Periodic minorants for the fluxonium potential 2φ² − cos φ

A Josephson junction shunted by an inductor, at zero flux, has H = 4n² + V in units of its charging energy, with V = 2φ² − cos φ. Here n = −i d/dφ, and φ runs over the whole line. Bound the two lowest levels, E₀ and E₁.

Bounds, including those on π² and E₁ − E₀, are rounded outwards (lower ones down, upper ones up). Gaps come from the printed numbers.

Replacing the cosine by −1 leaves an oscillator of frequency √32, so E₀ ≥ 1.82 and E₁ ≥ 7.48. To do better, take a whole number M, put z = cos(φ/M), and keep the first J of the positive terms in φ² = M²[2(1 − z) + (1/3)(1 − z)² + (4/45)(1 − z)³ + …], for |φ| ≤ πM. Neumann cuts at ±πM only lower the levels, so in each parity the lesser of the inner level and the least V outside is a lower bound. With M = 2, V > 77.4 outside, as π² > 9.8, and J = 1 gives V ≥ −2z² − 16z + 17 inside. The inner problem's lowest even and odd states ψ have the sign of a factor G, so μₜ = ∫zᵗGψ dφ are moments of a positive measure (Handy and Bessis). Write (H − E)Gh(z) = GR, with primes for d/dz. Then ∫GRψ dφ = 0 is their recursion.
For E₀, with G = 1 and μ₀ = 1:
  R = (z² − 1)h″ + zh′ + (−2z² − 16z + 17 − E)h
  −2μₜ₊₂ − 16μₜ₊₁ + [(t² + 17) − E]μₜ − t(t − 1)μₜ₋₂ = 0
  μ₂ = 8.5 − 0.5E − 8μ₁
  μ₃ = −68 + 4E + 73μ₁ − 0.5Eμ₁
  μ₄ = 632.25 − 41.5E + 0.25E² − 668μ₁ + 8Eμ₁
At E = 1.94,
  h = z⁴ − z³ + 1.1z² − 0.26z + 0.155
  h′ = 4z³ − 3z² + 2.2z − 0.26
  h″ = 12z² − 6z + 2.2
  R = −2z⁶ − 14z⁵ + 44.86z⁴ − 41.14z³ + 12.816z² − 0.6556z + 0.1343
R is positive for −1 < z < 1, with minimum 0.0096 at z ≈ 0.775. As h > 0 too, the local energy E + R/h exceeds E, and E₀ > 1.94 (Barta).
For E₁, with G = sin(φ/4) and μ₀ = 1:
  R = (z² − 1)h″ + (2z + 1)h′ + (−2z² − 16z + 17.25 − E)h
  −2μₜ₊₂ − 16μₜ₊₁ + [0.25(4t² + 4t + 69) − E]μₜ + tμₜ₋₁ − t(t − 1)μₜ₋₂ = 0
  μ₂ = 8.625 − 0.5E − 8μ₁
  μ₃ = −68.5 + 4E + 73.625μ₁ − 0.5Eμ₁
  μ₄ = (41425 − 2696E + 16E² − 43584μ₁ + 512Eμ₁)/64
At E = 7.95,
  h = z⁶ + z⁵ + 2.2z⁴ + 3.3z³ + 3.3z² + 1.82z + 0.522
  h′ = 6z⁵ + 5z⁴ + 8.8z³ + 9.9z² + 6.6z + 1.82
  h″ = 30z⁴ + 20z³ + 26.4z² + 19.8z + 6.6
  R = −2z⁸ − 18z⁷ + 30.9z⁶ + 3.5z⁵ − 19.94z⁴ + 2.65z³ + 3.826z² − 0.986z + 0.0746
R is positive for −1 < z < 1, with minimum 0.0053 at z ≈ 0.683. Also h > 0, so E₁ > 7.95.

The table has the best bounds found for other M and J too, each with an exactly checked h. Diagonalization guides the choice of M, E and the highest moment, and the times leave out the lower orders run first. The gap is from E₀'s lower bound to its best upper bound, which is given below, relative to E₁ − E₀ ≈ 6.14.

M | J | highest moment in either parity | E₀ ≥ | E₁ ≥ | gap | seconds
2 | 1 | 12 | 2.061 | 7.97 | 0.0089 | 0.2
2 | 2 | 12 | 2.1103 | 8.221 | 8.9×10⁻⁴ | 0.2
3 | 1 | 16 | 2.091 | 8.13 | 0.0040 | 0.3
3 | 3 | 16 | 2.115678 | 8.25946 | 1.5×10⁻⁵ | 0.3
4 | 4 | 20 | 2.1157660 | 8.260280 | 2.1×10⁻⁷ | 0.5
5 | 8 | 32 | 2.11576646 | 8.2602946753 | 1.4×10⁻⁷ | 1

For M = 3 and J = 3 the potential is −5.6z³ + 10.8z² − 49.8z + 43.6. Moments up to z⁴, z⁸, z¹² and z¹⁶ give E₀ ≥ −0.8, 2.00, 2.11519 and 2.115678.

From above, a Gaussian of variance v, and φ times it, have the energies
  1/v + 2v − exp(−0.5v)
  3/v + 6v − (1 − v) exp(−0.5v)

oscillator states of each parity | v | E₀ ≤ | E₁ ≤
1 | 0.7 | 2.1239 | 8.275
4 | 0.7 | 2.1157675 | 8.26029563
12 | 0.7 | 2.11576730 | 8.2602946764
45 | 0.3 | 2.11576730 | 8.2602946767

So the best bounds put the transition energy E₁ − E₀ in [6.144527375, 6.144528217].